Three charges in a plane: a moment bootstrap for the energy, and which identities to add

Particles 1 and 2 move in the xy plane with masses 1 and 2 and charges −1 and −1, around a fixed particle 3 of charge 4. The distances of 1 and 2 from 3 are a and b, and from each other u. Throughout, ∇² stands for Σ∇ᵢ²/mᵢ and ∇f·∇g for Σ∇ᵢf·∇ᵢg/mᵢ, summed over the moving particles. E is the ground-state energy. In units with ħ = 1, in which the Coulomb energy of unit charges at unit distance is 1,
  H = −∇²/2 + V, with V = −4/a − 4/b + 1/u.
A large variational calculation gives E ≈ −84.5708 (computed), and the continuum starts at −64. The task is to prove a lower bound without a basis set.

The configurations are |a − b| ≤ u ≤ a + b. The cosines of the triangle's angles at 1, 2 and 3 are c₁ = (a² + u² − b²)/(2au), c₂ = (b² + u² − a²)/(2bu) and c = (a² + b² − u²)/(2ab). The lowest state is unique and has no nodes, so it is a function of a, b and u. With Δ = ∇²,
  |∇a|² = 1, |∇b|² = 1/2, |∇u|² = 3/2, ∇a·∇b = 0, ∇a·∇u = c₁, ∇b·∇u = c₂/2, Δa = 1/a, Δb = 1/(2b), Δu = 3/(2u).

Let ψ be the lowest state, ⟨X⟩ the mean of X with weight |ψ|², and g = ∇ ln ψ. For any function f, ⟨f(H − E)⟩ = 0, which after integrating by parts reads
  ⟨f|g|²/2 + f(V − E) − Δf/4⟩ = 0.
For any vector field Y, integrating by parts gives
  ⟨Y·g + div Y/2⟩ = 0,
where div(h∇v) = ∇h·∇v + hΔv. Here Y and ∇f must stay bounded near the charges, have no jumps, and grow at most like a power, so that no boundary term is left. The bootstrap keeps a few of these identities, forgets that they come from a wave function, and allows any probability distribution of the configuration and of g that satisfies them. The bound is the lowest energy of any allowed distribution. An identity that this distribution already satisfies can't improve it alone. One that it violates may not either, if other distributions tie with it. To prove a bound, add the identities with multipliers, so that f and Y become sums, and κ multiplies the virial theorem, ⟨|g|²/2 − V′/2⟩ = 0, where V′ is the derivative of V with respect to a dilation, which multiplies each term by its degree in length. Completing the square in g gives
  ⟨f(V − E) − κV′/2 − Δf/4 + div Y/2 − |Y|²/(2(f + κ))⟩ ≤ 0, provided that f ≥ 0 and f + κ ≥ 0.
So if the function in these brackets is nowhere negative with E₀ in place of E, then (E − E₀)⟨f⟩ ≥ 0, and E ≥ E₀. “Proved” means that this was verified rigorously for all configurations by Bernstein subdivision. Proved bounds are rounded down, and the gaps and their percentages come from the bounds and E as printed. Limits are for ε → 0⁺, and a vanishing probability can still add to a mean that is large there. The distributions are rounded, so they meet even the kept identities only to within about 3% of their terms.

Each round scans a list of 28 simple identities for single additions, taking each f with its matching Y. It also looks for groups, by adding all the identities up to some degree and, if they gain, dropping the least useful in turn. It sets aside additions that gain too little, are numerically doubtful, or would bring more than 8 new identities or 20 in all. Of the rest it keeps the one with the largest estimate of ln(old gap/new gap)/(n + 1), even if another has a better bound. Here n is the number of identities added, and the gap is to the computed E. Any other additions shown are picked afterwards, and only if their bounds are worse and don't nearly tie. The tests on the distributions also come afterwards, and play no part in the choice.

Start with (1), (2) and (3):
  (1) f = 1: ⟨|g|²⟩/2 − 4⟨1/a⟩ − 4⟨1/b⟩ + ⟨1/u⟩ − E = 0.
  (2) Y = ∇a: ⟨∇a·g⟩ + ⟨1/a⟩/2 = 0.
  (3) Y = ∇b: ⟨∇b·g⟩ + ⟨1/b⟩/4 = 0.
With f = 1 and Y = 8∇a + 16∇b, E ≥ −96 is proved, which leaves a gap of 11 to the computed E.
The allowed distribution with the lowest energy is about this one (computed), which no wave function has:
  probability 1 at a = 0.1, b = 1/ε + 0.1, u = 1/ε (particle 2 far away, in line on the same side of 3), with g = −8∇a − 16∇b
  probability 32ε at a = 0.1 + ε, b = ε, u = 0.1 (particle 2 at 3, in line on the same side of 3), with g = −8∇a − 16∇b
  probability 6ε at a = ε, b = 0.1 + ε, u = 0.1 (particle 1 at 3, in line on the same side of 3), with g = −8∇a − 16∇b

Round 1. Some of the candidate identities, tested on this distribution with E = −96:
  (4) Y = ∇u: ⟨∇u·g⟩ + 3⟨1/u⟩/4 = 0.
    Here the left side is 0 + 0 ≈ 0.00.
  (5) f = u: ⟨u|g|²⟩/2 − 3⟨1/u⟩/8 + 1 − 4⟨u/a⟩ − 4⟨u/b⟩ − E⟨u⟩ = 0.
    Here the left side tends to +∞.
  (6) Y = u∇a: ⟨u∇a·g⟩ + ⟨u/a⟩/2 + ⟨c₁⟩/2 = 0.
    Here the left side tends to −∞.
  (7) Y = u∇b: ⟨u∇b·g⟩ + ⟨u/b⟩/4 + ⟨c₂⟩/4 = 0.
    Here the left side tends to −∞.
  (8) Y = u∇u: ⟨u∇u·g⟩ + 3/2 = 0.
    Here the left side is 0 + 1.50 ≈ 1.50.
  (9) f = b: ⟨b|g|²⟩/2 − ⟨1/b⟩/8 − 4 − 4⟨b/a⟩ + ⟨b/u⟩ − E⟨b⟩ = 0.
    Here the left side tends to +∞.
  (10) Y = b∇a: ⟨b∇a·g⟩ + ⟨b/a⟩/2 = 0.
    Here the left side tends to −∞.
  (11) f = a: ⟨a|g|²⟩/2 − ⟨1/a⟩/4 − 4 − 4⟨a/b⟩ + ⟨a/u⟩ − E⟨a⟩ = 0.
    Here the left side is 9.6 − 4.0 − 4.0 − 12.8 + 0 + 9.6 ≈ −1.6.
  (12) Y = a∇a: ⟨a∇a·g⟩ + 1 = 0.
    Here the left side is −0.80 + 1.00 ≈ 0.20.
  (13) Y = a∇b: ⟨a∇b·g⟩ + ⟨a/b⟩/4 = 0.
    Here the left side is −0.800 + 0.800 ≈ 0.000.
  (14) Y = b∇b: ⟨b∇b·g⟩ + 1/2 = 0.
    Here the left side tends to −∞.
Adding identities to those kept so far would give (computed):
  (4): no gain (meaning under about 1% of what is left to gain)
  (11), (12) and (13): no gain
  (5), (6), (7), (8), (9), (10), (11) and (13): E ≥ −87.3
  (9), (10) and (14): no gain
Keep (5), (6), (7), (8), (9), (10), (11) and (13). Leaving one of them out would give, for example (computed):
  (5), (6), (7), (8), (9), (10) and (11) alone: E ≥ −90.1
  (5), (6), (7), (8), (9), (10) and (13) alone: E ≥ −91.2
With f = 1 + 0.88a + 0.28b + 1.62u and Y = (8.45 + 5.6b + 9.9u)∇a + (16.23 + 20a + 20u)∇b + 3u∇u, E ≥ −87.4 is proved, which leaves a gap of 2.8.
The allowed distribution with the lowest energy is about this one (computed), which no wave function has:
  probability 0.44 at a = 0.107, b = 0.019, u = 0.088 (in line on the same side of 3), with g = −7.59∇a − 16.2∇b − 0.21∇u
  probability 0.44 at a = 0.151, b = 0.056, u = 0.207 (in line on opposite sides of 3), with g = −7.29∇a − 15.8∇b − 0.42∇u
  probability 0.12 at a = 0.019, b = 0.1, u = 0.081 (in line on the same side of 3), with g = −8.34∇a − 15.5∇b − 0.21∇u
  probability 2.4ε² at a = ε², b = ε + ε², u = ε (both at 3, in line on the same side of 3), with g = −8.45∇a − 16.2∇b
  probability 0.85ε² at a = 1/ε + ε, b = ε, u = 1/ε (particle 2 at 3, particle 1 far away, in line on the same side of 3), with g = −4∇a − 16∇b − 1.2∇u
  probability 0.017ε² at a = 1/ε², b = 1/ε² + 1/ε, u = 1/ε (both far away, in line on the same side of 3), with g = −4.8∇a − 17.2∇b
  probability 0.0064ε² at a = 1/ε², b = 1/ε, u = 1/ε² + 1/ε (both far away, in line on opposite sides of 3), with g = −4∇a − 16∇b − 1.2∇u

Round 2. Some of the candidate identities, tested on this distribution with E = −87.4:
  (14) as above.
    Here the left side is −0.507 + 0.500 ≈ −0.007.
  (12) as above.
    Here the left side is −1.01 + 1.00 ≈ −0.01.
  (15) f = ab: ⟨ab|g|²⟩/2 − ⟨a/b⟩/8 − ⟨b/a⟩/4 − 4⟨a⟩ + ⟨ab/u⟩ − 4⟨b⟩ − E⟨ab⟩ = 0.
    Here the left side tends to +∞.
  (16) The virial theorem, from ⟨[H, G]⟩ = 0 for the generator G of dilations: ⟨|g|²⟩/2 − 2⟨1/a⟩ − 2⟨1/b⟩ + ⟨1/u⟩/2 = 0.
    Here the left side is 94.9 − 31.5 − 64.4 + 4.3 ≈ 3.3.
  (17) Y = b∇u: ⟨b∇u·g⟩ + 3⟨b/u⟩/4 + ⟨c₂⟩/4 = 0.
    Here the left side is −0.449 + 0.272 + 0.030 ≈ −0.147.
Adding identities to those kept so far would give (computed):
  (12), (14), (15) and (16): E ≥ −86.45
  (17): no gain
  (16): E ≥ −87.18
Keep (12), (14), (15) and (16). Leaving one of them out would give, for example (computed):
  (12), (14) and (15) alone: E ≥ −87.03
  (12), (14) and (16) alone: E ≥ −87.15
With f = 1 + 7.32a + 13.12b + 3.776u + 1.3ab, Y = (15.69 + 40a + 115b + 21.5u)∇a + (30.8 + 140a + 200b + 38.4u)∇b + 5.3u∇u and κ = 1, E ≥ −86.53 is proved, which leaves a gap of 2.0.
One more round was tried, but did not end in a better proved bound.

With 15 identities, the gap is 17% of the first one, and 9.5% of the binding energy.